Two electrons on a 4-sphere, between two solvable couplings

Two electrons on the surface of a 4-sphere in ℝ⁵ have H = −½(∇₁² + ∇₂²) + V, with V = 4/r along the chord r, for unit radius. For a radius of 4 bohr the energy is E/16 hartree. E is the lowest level of symmetry ¹P°, whose states are functions of r times z₁ + z₂.

Bounds are rounded outwards (lower ones down, upper ones up), and λ's fraction of the way between the solvable couplings is rounded down. Relative errors come from the printed numbers.

Write the state as f(r) times the free state with orbital momenta 0 and 1. On f, H = 2 + K + V, and means ⟨…⟩ have the weight r³(4 − r²)² on [0, 2]. Here Krᵏ = ¼k(k + 8) rᵏ − k(k + 2) rᵏ⁻². With V = λ/r and ε = E − 2, f = Σcₖrᵏ needs k(k + 2)cₖ = λcₖ₋₁ + [¼(k − 2)(k + 6) − ε]cₖ₋₂, with c₀ = 1.

To end at degree 1 the series needs ε = 9/4, and then c₁ = (1/3)λ and c₂ = −9/32 + (1/24)λ². The largest zero of c₂, λ² = 27/4, λ ≈ 2.59808, gives the nodeless ground state f ≈ 1 + 0.8660r.

To end at degree 2 the series needs ε = 5, and then c₁ = (1/3)λ, c₂ = −5/8 + (1/24)λ² and c₃ = −(37/360)λ + (1/360)λ³. The largest zero of c₃, λ² = 37, λ ≈ 6.08276, gives likewise f ≈ 1 + 2.028r + 0.9167r².

ε(λ) is concave, being a minimum of linear functions, and λ = 4 lies at least 0.40230 of the way from 2.59808 to 6.08276, so ε ≥ 9/4 + 0.40230 × 11/4 ≥ 3.356. The two exact states, used as trial states, give the tangents 9/4 + 1.40192 × 0.82585 ≤ 3.408 and 5 − 2.08276 × 0.75906 ≤ 3.420, whose slopes are their means of 1/r.

At λ = 4 itself, take ε = 3.09, the best from a scan, and stop at degree 2, working with exact coefficients and rounding only for display:
f ≈ 1 + (4/3)r + 0.28042r²
(K + V − 3.09)f ≈ 0.001667r + 0.5356r².
Both are positive, so Barta gives ε ≥ 3.09.
With 5.34 and degree 1:
f ≈ 1 + (4/3)r
(K + V − 5.34)f ≈ −0.006667 − 4.120r.
Their signs differ everywhere, so the mean energy is lower and ε ≤ 5.34.

⟨Krᵏ⟩ = 0 and ⟨r⟩ = 128/105 give ⟨r²⟩ = 8/5, ⟨r³⟩ = 512/231 and ⟨r⁴⟩ = 16/5. So Barta's unrounded f has ⟨f²⟩ ≈ 9.9016, mean 3.09 + 0.295610 and variance 0.005723. The series ends at degree 3 with one change of sign at λ ≈ 3.303, where the second level is therefore at least 33/4, and it rises with λ, so Temple subtracts 0.005723/(33/4 − 3.385610).

Against the estimate ε ≈ 3.38458275 from 14 powers:
method | ε | relative error
chord | ≥ 3.356 | 0.84%
series of degree 2 | ≥ 3.09 | 8.7%
Temple | ≥ 3.38443 | 0.0045%
better tangent | ≤ 3.408 | 0.69%
series of degree 1 | ≤ 5.34 | 58%
mean of Barta's f | ≤ 3.3857 | 0.033%
Hence 5.38443 ≤ E ≤ 5.3857.